A one-dimensional mixture of two Bose gases and two Fermi gases with contact repulsion

Spinless particles fill an infinite line, with ħ = 1, total density 1 and pair potentials λc δ(x − x′). We bound the ground-state energy per particle, E, at λ = 0.05, 0.1, 1 and 5.

Species | Density | Mass | c with A | c with B | c with C | c with D
A (boson) | 0.2 | 1 | 5 | 4 | 4 | 0
B (boson) | 0.3 | 1 | 4 | 4 | 3 | 0
C (fermion) | 0.4 | 1 | 4 | 3 | – | 3
D (fermion) | 0.1 | 1 | 0 | 0 | 3 | –

Bounds on E and e(γ) are rounded outwards (lower ones down, upper ones up). Gaps come from the printed numbers.

A Lieb–Liniger gas of density n, inverse mass μ and coupling g has the energy density μn³e(γ)/2, with γ = g/(μn). Here e rises from γ at weak coupling to π²/3, and is enclosed from its integral equation, at the unrounded γ. The lowest state of any symmetry is bosonic, so this is a lower bound for any set of species that share μ and g. Split H into such pieces, where the μ's of those that hold a species add to at most its 1/mass, and the g's of those that hold a pair to at most its λc. The pieces' energies add to a lower bound. Like fermions never meet, so their coupling counts as ∞.

λ | Piece | n | μ | g | γ | e(γ) ≥ | Energy
0.05 | ABC | 0.9 | 0.1 | 0.15 | 1.67 | 0.928353 | 0.033838
0.05 | AB | 0.5 | 0.883 | 0.05 | 0.113 | 0.0979057 | 0.005403
0.05 | AC | 0.6 | 0.0157 | 0.05 | 5.31 | 1.81815 | 0.003083
0.05 | CD | 0.5 | 0.027 | 0.15 | 11.1 | 2.38362 | 0.004022
0.05 | C | 0.4 | 0.8573 | ∞ | ∞ | 3.28986 | 0.090253
0.05 | D | 0.1 | 0.973 | ∞ | ∞ | 3.28986 | 0.001601
So E ≥ 0.1382.
0.1 | ABC | 0.9 | 0.2 | 0.3 | 1.67 | 0.9283 | 0.0677
0.1 | AB | 0.5 | 0.766 | 0.1 | 0.261 | 0.2088 | 0.0100
0.1 | AC | 0.6 | 0.0315 | 0.1 | 5.29 | 1.815 | 0.0062
0.1 | CD | 0.5 | 0.053 | 0.3 | 11.3 | 2.396 | 0.0079
0.1 | C | 0.4 | 0.7155 | ∞ | ∞ | 3.289 | 0.0753
0.1 | D | 0.1 | 0.947 | ∞ | ∞ | 3.289 | 0.0016
So E ≥ 0.168.
1 | ABC | 0.9 | 0.81 | 3 | 4.12 | 1.607 | 0.4745
1 | AB | 0.5 | 0.14 | 0.89 | 12.7 | 2.471 | 0.0216
1 | AC | 0.6 | 0.05 | 1 | 33.3 | 2.929 | 0.0158
1 | CD | 0.5 | 0.135 | 3 | 44.4 | 3.013 | 0.0254
1 | B | 0.3 | 0.05 | 0.11 | 7.33 | 2.078 | 0.0014
1 | C | 0.4 | 0.005 | ∞ | ∞ | 3.289 | 0.0005
1 | D | 0.1 | 0.865 | ∞ | ∞ | 3.289 | 0.0014
So E ≥ 0.540. Unused coupling: AA 0.11, AB 0.11.
5 | ABC | 0.9 | 1 | 15 | 16.7 | 2.630 | 0.9586
5 | D | 0.1 | 1 | ∞ | ∞ | 3.289 | 0.0016
So E ≥ 0.960. Unused coupling: AA 10, AB 5, AC 5, BB 5, CD 15.

From above, a group of species shares one Lieb–Liniger wavefunction, with μ averaged over its particles and g over its pairs. Groups that overlap are independent, and add the mean field λc n n′ for each two of their species. Separate domains divide the line; n is then the density inside one, and its energy is weighted by its share.

λ | Group | Domain (share) | n | μ | g | γ | e(γ) ≤ | Energy
0.05 | AB | 1 (1) | 0.5 | 1 | 0.208 | 0.416 | 0.31325 | 0.01958
0.05 | C | 1 (1) | 0.4 | 1 | ∞ | ∞ | 3.2899 | 0.10528
0.05 | D | 1 (1) | 0.1 | 1 | ∞ | ∞ | 3.2899 | 0.00164
Mean field adds 0.04000, so E ≤ 0.1665.
0.1 | AB | 1 (1) | 0.5 | 1 | 0.416 | 0.832 | 0.5541 | 0.0346
0.1 | C | 1 (1) | 0.4 | 1 | ∞ | ∞ | 3.290 | 0.1053
0.1 | D | 1 (1) | 0.1 | 1 | ∞ | ∞ | 3.290 | 0.0016
Mean field adds 0.0800, so E ≤ 0.222.
1 | AB | 1 (0.47) | 50/47 | 1 | 4.16 | 3.91 | 1.566 | 0.4431
1 | D | 1 (0.47) | 10/47 | 1 | ∞ | ∞ | 3.290 | 0.0074
1 | C | 2 (0.53) | 40/53 | 1 | ∞ | ∞ | 3.290 | 0.3748
So E ≤ 0.826.
5 | AB | 1 (0.54) | 25/27 | 1 | 20.8 | 22.5 | 2.778 | 0.5954
5 | D | 1 (0.54) | 5/27 | 1 | ∞ | ∞ | 3.290 | 0.0056
5 | C | 2 (0.46) | 20/23 | 1 | ∞ | ∞ | 3.290 | 0.4975
So E ≤ 1.099.

Method | λ = 0.05 | λ = 0.1 | λ = 1 | λ = 5
E ≥, pieces of one species (0.03 s per λ) | 0.1162 | 0.122 | 0.151 | 0.161
E ≥, pieces of up to two species (0.07 s) | 0.1284 | 0.148 | 0.374 | 0.513
E ≥, pieces of up to three species (0.1 s) | 0.1382 | 0.168 | 0.540 | 0.960
E ≥, pieces of up to four species (0.09 s) | 0.1382 | 0.168 | 0.540 | 0.960
E ≤, all independent | 0.1683 | 0.227 | 1.192 | 5.362
E ≤, one group | 1.6450 | 1.645 | 1.645 | 1.645
E ≤, all apart | 0.4408 | 0.543 | 1.146 | 1.507
E ≤, best grouping | 0.1665 | 0.222 | 0.826 | 1.099
best gap/upper bound | 17% | 24% | 35% | 13%